Rotating before bounding: the Ising model in a tilted field on an open chain of three sites

Each site has a spin ½ with Pauli matrices X, Y, Z, and a string is a product of these. Enclose the lowest eigenvalue E₀ of
  (a) H = −3Z₁Z₂ − 3Z₂Z₃ − X₁ − 5X₂ − X₃ − Z₁ − Z₂ − Z₃
  (b) H = Z₁Z₂ + 4Z₂Z₃ − 2X₁ − 4X₂ − 4X₃ − Z₁ − Z₂ − 2Z₃
  (c) H = −2Z₁Z₂ − 2Z₂Z₃ − X₁ − 5X₂ − X₃ − Z₁ − 2Z₂ − Z₃

Bounds, including intermediate ones, are rounded outwards (lower ones down, upper ones up). Percentages come from the rounded numbers as printed.

(a) A sum Σ aP of mutually anticommuting strings squares to Σ a², so it is at least −√(Σ a²). Splitting the terms into such groups,
  −X₁ − Z₁ ≥ −√(1 + 1) = −√2
  −5X₂ − 3Z₁Z₂ ≥ −√(25 + 9) = −√34
  −X₃ − 3Z₂Z₃ ≥ −√(1 + 9) = −√10
  −Z₂ − Z₃ ≥ −2 (term by term)
and E₀ ≥ −2 − √2 − √10 − √34 ≥ −12.4075.

A unitary U = exp(iθG/2) keeps the spectrum but changes this bound, so G and θ can be chosen to improve it. A string P that anticommutes with G becomes U†PU = cP + i·sPG, where c = cos θ and s = sin θ. G = Z₁Y₂ with c = 0.96, s = 0.28 sends
  −3Z₁Z₂ → −2.88Z₁Z₂ − 0.84X₂, −3Z₂Z₃ → −2.88Z₂Z₃ − 0.84Z₁X₂Z₃, −X₁ → −0.96X₁ − 0.28Y₁Y₂, −5X₂ → −4.8X₂ + 1.4Z₁Z₂, −Z₂ → −0.96Z₂ − 0.28Z₁X₂
and gives H′ = −1.48Z₁Z₂ − 5.64X₂ − 2.88Z₂Z₃ − 0.84Z₁X₂Z₃ − 0.96X₁ − 0.28Y₁Y₂ − X₃ − Z₁ − 0.96Z₂ − 0.28Z₁X₂ − Z₃.

Grouping again,
  −0.96X₁ − 1.48Z₁Z₂ − 0.84Z₁X₂Z₃ ≥ −1.954
  −Z₁ ≥ −1
  −5.64X₂ − 0.28Y₁Y₂ − 2.88Z₂Z₃ ≥ −6.339
  −0.28Z₁X₂ − 0.96Z₂ ≥ −1
  −X₃ − Z₃ ≥ −1.415
so E₀ ≥ −11.708.

For an upper bound, use the original H and take these blocks side by side (unnormalized, with Z = 1 on ↑):
  6|↑⟩ + |↓⟩ on site 1, with ⟨X₁⟩ = 12/37, ⟨Z₁⟩ = 35/37
  3|↑⟩ + |↓⟩ on site 2, with ⟨X₂⟩ = 3/5, ⟨Z₂⟩ = 4/5
  6|↑⟩ + |↓⟩ on site 3, with ⟨X₃⟩ = 12/37, ⟨Z₃⟩ = 35/37
A term's mean is the product of its parts' means in the blocks. This gives ⟨H⟩ = −3·(35/37)·(4/5) − 3·(4/5)·(35/37) − 12/37 − 5·(3/5) − 12/37 − 35/37 − 4/5 − 35/37 = −2013/185 ≤ −10.8810.

Hence −11.708 ≤ E₀ ≤ −10.8810, a gap of 7.6% of the trial energy's depth below the spectrum's mean (at 0). Numerically (uncertified) E₀ ≈ −10.9302, so the lower bound has 94% of the slack.

(b) Grouping the terms,
  −2X₁ − Z₁ ≥ −√(4 + 1) = −√5
  −4X₂ + 4Z₂Z₃ ≥ −√(16 + 16) = −4√2
  −4X₃ − 2Z₃ ≥ −√(16 + 4) = −2√5
  −Z₂ + Z₁Z₂ ≥ −2 (term by term)
and E₀ ≥ −2 − 4√2 − 3√5 ≥ −14.3651.

G = Z₂Y₃ with c = 0.6, s = −0.8 sends
  4Z₂Z₃ → 2.4Z₂Z₃ − 3.2X₃, −4X₂ → −2.4X₂ + 3.2Y₂Y₃, −4X₃ → −2.4X₃ − 3.2Z₂Z₃, −2Z₃ → −1.2Z₃ + 1.6Z₂X₃
and gives H′ = Z₁Z₂ − 0.8Z₂Z₃ − 5.6X₃ − 2X₁ − 2.4X₂ + 3.2Y₂Y₃ − Z₁ − Z₂ − 1.2Z₃ + 1.6Z₂X₃.
G = Z₁Y₂ with c = 0.96, s = −0.28 sends
  Z₁Z₂ → 0.96Z₁Z₂ − 0.28X₂, −0.8Z₂Z₃ → −0.768Z₂Z₃ + 0.224Z₁X₂Z₃, −2X₁ → −1.92X₁ + 0.56Y₁Y₂, −2.4X₂ → −2.304X₂ − 0.672Z₁Z₂, −Z₂ → −0.96Z₂ + 0.28Z₁X₂, 1.6Z₂X₃ → 1.536Z₂X₃ − 0.448Z₁X₂X₃
and gives H″ = 0.288Z₁Z₂ − 2.584X₂ − 0.768Z₂Z₃ + 0.224Z₁X₂Z₃ − 5.6X₃ − 1.92X₁ + 0.56Y₁Y₂ + 3.2Y₂Y₃ − Z₁ − 0.96Z₂ + 0.28Z₁X₂ − 1.2Z₃ + 1.536Z₂X₃ − 0.448Z₁X₂X₃.

Grouping again,
  −1.92X₁ − Z₁ ≥ −2.165
  −2.584X₂ + 0.56Y₁Y₂ + 1.536Z₂X₃ − 0.768Z₂Z₃ ≥ −3.153
  0.28Z₁X₂ + 0.288Z₁Z₂ ≥ −0.402
  −0.96Z₂ − 0.448Z₁X₂X₃ + 0.224Z₁X₂Z₃ ≥ −1.083
  −5.6X₃ − 1.2Z₃ + 3.2Y₂Y₃ ≥ −6.561
so E₀ ≥ −13.364.

For an upper bound, use the original H and take the state:
  3|↑↑↑⟩ + 3|↑↑↓⟩ + 6|↑↓↑⟩ + 2|↑↓↓⟩ + 2|↓↑↑⟩ + 2|↓↑↓⟩ + 3|↓↓↑⟩ + |↓↓↓⟩ on sites 1, 2 and 3, with ⟨X₁⟩ = ⟨X₂⟩ = 16/19, ⟨Z₁⟩ = ⟨Z₃⟩ = 10/19, ⟨Z₂⟩ = −6/19, ⟨X₃⟩ = 14/19, ⟨Z₁Z₂⟩ = −5/19, ⟨Z₂Z₃⟩ = −10/19
This gives ⟨H⟩ = −5/19 + 4·(−10/19) − 2·(16/19) − 4·(16/19) − 4·(14/19) − 10/19 + 6/19 − 2·(10/19) = −221/19 ≤ −11.6315.

Hence −13.364 ≤ E₀ ≤ −11.6315, a gap of 15% of the trial energy's depth below the spectrum's mean (at 0). Numerically E₀ ≈ −11.6703, so the lower bound has 98% of the slack.

(c) Grouping the terms,
  −X₁ − 2Z₁Z₂ ≥ −√(1 + 4) = −√5
  −5X₂ − 2Z₂ ≥ −√(25 + 4) = −√29
  −X₃ − 2Z₂Z₃ ≥ −√(1 + 4) = −√5
  −Z₁ − Z₃ ≥ −2 (term by term)
and E₀ ≥ −2 − 2√5 − √29 ≥ −11.8574.

G = Y₂ with c = 0.96, s = 0.28 sends
  −2Z₁Z₂ → −1.92Z₁Z₂ − 0.56Z₁X₂, −2Z₂Z₃ → −1.92Z₂Z₃ − 0.56X₂Z₃, −5X₂ → −4.8X₂ + 1.4Z₂, −2Z₂ → −1.92Z₂ − 0.56X₂
and gives H′ = −1.92Z₁Z₂ − 0.56Z₁X₂ − 1.92Z₂Z₃ − 0.56X₂Z₃ − X₁ − 5.36X₂ − 0.52Z₂ − X₃ − Z₁ − Z₃.
G = Z₁Y₂ with c = 0.96, s = 0.28 sends
  −1.92Z₁Z₂ → −1.8432Z₁Z₂ − 0.5376X₂, −0.56Z₁X₂ → −0.5376Z₁X₂ + 0.1568Z₂, −1.92Z₂Z₃ → −1.8432Z₂Z₃ − 0.5376Z₁X₂Z₃, −0.56X₂Z₃ → −0.5376X₂Z₃ + 0.1568Z₁Z₂Z₃, −X₁ → −0.96X₁ − 0.28Y₁Y₂, −5.36X₂ → −5.1456X₂ + 1.5008Z₁Z₂, −0.52Z₂ → −0.4992Z₂ − 0.1456Z₁X₂
and gives H″ = −0.3424Z₁Z₂ − 5.6832X₂ − 0.6832Z₁X₂ − 0.3424Z₂ − 1.8432Z₂Z₃ − 0.5376Z₁X₂Z₃ − 0.5376X₂Z₃ + 0.1568Z₁Z₂Z₃ − 0.96X₁ − 0.28Y₁Y₂ − X₃ − Z₁ − Z₃.

Grouping again,
  −0.96X₁ − Z₁ ≥ −1.387
  −5.6832X₂ − 0.28Y₁Y₂ − 1.8432Z₂Z₃ ≥ −5.982
  −0.6832Z₁X₂ − 0.3424Z₂ ≥ −0.765
  −0.3424Z₁Z₂ − 0.5376X₂Z₃ ≥ −0.638
  −X₃ − Z₃ ≥ −1.415
  −0.5376Z₁X₂Z₃ + 0.1568Z₁Z₂Z₃ ≥ −0.56
so E₀ ≥ −10.747.

For an upper bound, use the original H and take these blocks side by side:
  5|↑⟩ + |↓⟩ on site 1, with ⟨X₁⟩ = 5/13, ⟨Z₁⟩ = 12/13
  5|↑⟩ + 2|↓⟩ on site 2, with ⟨X₂⟩ = 20/29, ⟨Z₂⟩ = 21/29
  5|↑⟩ + |↓⟩ on site 3, with ⟨X₃⟩ = 5/13, ⟨Z₃⟩ = 12/13
This gives ⟨H⟩ = −2·(12/13)·(21/29) − 2·(21/29)·(12/13) − 5/13 − 5·(20/29) − 5/13 − 12/13 − 2·(21/29) − 12/13 = −3840/377 ≤ −10.1856.

Hence −10.747 ≤ E₀ ≤ −10.1856, a gap of 5.5% of the trial energy's depth below the spectrum's mean (at 0). Numerically E₀ ≈ −10.2284, so the lower bound has 92% of the slack.